First hole band in a continuum model of twisted bilayer MoS₂ at 3°, with a 20 meV bias

Take a moiré period of 6.0 nm and a mass of 0.55 mₑ, rounded so that a wave p = (h, j), in reciprocal vectors 60° apart, costs 101|p|² = 101(h² + hj + j²) meV. Summing over g = (1, 0), (−1, 1), (0, −1), and with illustrative couplings, one valley's holes see −42 Σ cos(g·r + 128°) + 10 in layer 1 and −42 Σ cos(g·r − 128°) − 10 in layer 2. Tunnelling out of layer 2 multiplies by −24 Σ exp(iq·r), over q = (−1/3, −1/3), (2/3, −1/3), (−1/3, 2/3). Bloch vector k has p = k + G + K in layer 1 and k + G − K in layer 2, with K = (1/3, 1/3). G is any reciprocal vector. With bands E₁(k) ≤ E₂(k) ≤ …, bound the first one's width W and the gap Δ = min E₂ − max E₁, and test whether the band is topological.

Bounds not marked as approximate are rounded outwards (lower ones down, upper ones up), scaled squared distances up and margins down. Percentages and bounds on W and Δ come from the printed numbers.

The potential is at least −134.8 and the tunnelling at most 72 in norm, so H ≥ 101|p|² − 206.8. Using that on the waves beyond a cutoff, in the Schur complement, gives a lower matrix to set against Ritz's. At Γ and ±K, combine each wave with its turns by 120°, which takes (1, 0) to (−1, 1), and by 240°, weighted by 1, ωᵐ and ω²ᵐ, with ω = exp(2πi/3). H conserves this rotation index m, and the waves with |p|² ≤ 1/3 give these small matrices:

k | m | layer: diagonal entry | size of coupling | lowest level ≤ | with more waves
Γ | 0 | 1: 101/3 + 10 − 42 cos 128° ≈ 69.524; 2: 101/3 − 10 − 42 cos 128° ≈ 49.524 | 48 | 10.50 | [5.65, 5.66]
Γ | 1 | 1: 101/3 + 10 − 42 cos 248° ≈ 59.4001; 2: 101/3 − 10 − 42 cos 248° ≈ 39.4001 | 24 | 23.41 | [6.42, 6.43]
Γ | 2 | 1: 101/3 + 10 − 42 cos 8° ≈ 2.08; 2: 101/3 − 10 − 42 cos 8° ≈ −17.92 | 24 | −33.92 | [−42.42, −42.41]
K | 0 | 1: 101/3 + 10 − 42 cos 128° ≈ 69.52; 2: −10 | 24√3 | −27.76 | [−48.78, −48.77]
K | 1 | 1: 101/3 + 10 − 42 cos 8° ≈ 2.08 | – | 2.08 | [−20.58, −20.57]
K | 2 | 1: 101/3 + 10 − 42 cos 248° ≈ 59.4001 | – | 59.41 | [25.74, 25.75]
−K | 0 | 1: 10; 2: 101/3 − 10 − 42 cos 128° ≈ 49.52 | 24√3 | −16.26 | [−33.09, −33.08]
−K | 1 | 2: 101/3 − 10 − 42 cos 8° ≈ −17.92 | – | −17.92 | [−39.26, −39.25]
−K | 2 | 2: 101/3 − 10 − 42 cos 248° ≈ 39.4001 | – | 39.41 | [15.90, 15.91]

In the whole zone |k| ≤ 1/√3, and one lower matrix serves for all levels below −13 if the omitted waves lie higher:

waves | omitted waves at least | upper − lower for E₁ and E₂ at the corners
24 | 101(√(13/3) − 1/√3)² − 206.8 ≈ 22 | up to about 17
42 | 101(√(19/3) − 1/√3)² − 206.8 ≈ 173 | up to about 0.29
72 | 101(√(31/3) − 1/√3)² − 206.8 ≈ 496 | up to about 0.0020

The rotations and a mirror with complex conjugation leave 1/6 of the zone, a triangle with corners Γ = (0, 0), K′ = (2/3, −1/3) and K = (1/3, 1/3) (K′ is equivalent to −K). Cut it into cells, and let μ ≤ E₁ be the lower matrix's least eigenvalue. For any point c, μ − 101|k − c|² is concave in k, so its least value at the corners bounds the whole cell. With rounded entries, four triangles give E₁ ≥ −52.50:

corners | μ there | c | 101 × squared distance to c | least difference
Γ, (1/3, −1/6), (1/6, 1/6) | −42.43, −42.47, −45.43 | (0.17, 0.06) | 4.32, 4.15, 1.12 | −46.75
(1/6, 1/6), (1/3, −1/6), K | −45.43, −42.47, −48.78 | (0.33, 0.15) | 2.45, 10.03, 3.46 | −52.50
(1/3, −1/6), (1/2, 0), K | −42.47, −45.00, −48.78 | (0.33, 0.15) | 10.03, 2.62, 3.46 | −52.50
(1/3, −1/6), K′, (1/2, 0) | −42.47, −39.26, −45.00 | (0.44, −0.06) | 3.45, 6.48, 1.10 | −46.10

From above, freeze each cell's lowest state at its centre. Its energy is convex in k, so the corners prove E₁ ≤ −34.58:

corners | frozen state's energy there
Γ, (1/3, −1/6), (1/6, 1/6) | −39.08, −39.94, −41.80
(1/6, 1/6), (1/3, −1/6), K | −44.82, −34.94, −44.15
(1/3, −1/6), (1/2, 0), K | −34.58, −44.38, −44.51
(1/3, −1/6), K′, (1/2, 0) | −39.44, −35.59, −41.40

E₂ is bounded from below like E₁, after adding to the lower matrix a large multiple of the projector on the centre's lowest state, which has rank one. Conversely, E₁ ≤ −48.7712 at K, E₁ ≥ −39.2566 at −K and E₂ ≤ −33.0803 at −K, so Δ ≤ 6.1763 and W ≥ 9.5146. The slack is the distance to that, as a share of it. Now bisect the worst cell repeatedly, each half keeping its parent's bound if that is better. Here the corner values and distances aren't rounded.

triangles, at most | min E₁ ≥ | max E₁ ≤ | min E₂ ≥ | W ≤ | slack | time
4 | −52.33 | −34.58 | −33.86 | 17.75 | 87% | 0.1 s
16 | −48.80 | −39.08 | −33.09 | 9.72 | 2.2% | 0.7 s
64 | −48.7719 | −39.2557 | −33.0813 | 9.5162 | 0.017% | 1.7 s

So 9.5146 ≤ W ≤ 9.5162 and 6.1744 ≤ Δ ≤ 6.1763 meV. The band is isolated, with Δ/W ≥ 0.64, and has m = 2, 0 and 1 at Γ, K and −K. Up to sign, their sum is the Chern number modulo 3, so that is a multiple of 3, perhaps zero.

As the phase varies from its 128°, these are the lowest state's m and the least margin by which it lies below the next:

phase | Γ | K | −K
10° | 0, by 84 | 0, by 99 | 0, by 92
40° | 0, by 61 | 0, by 84 | 0, by 70
70° | 0, by 17 | 0, by 51 | 0, by 29
100° | 2, by 26 | 0, by 31 | 1, by 0.13
130° | 2, by 27 | 0, by 28 | 1, by 6.1
160° | 2, by 24 | 0, by 32 | 0, by 0.046

So bands 1 and 2 touch at Γ and −K between 70 and 100°, and at −K between 130 and 160°.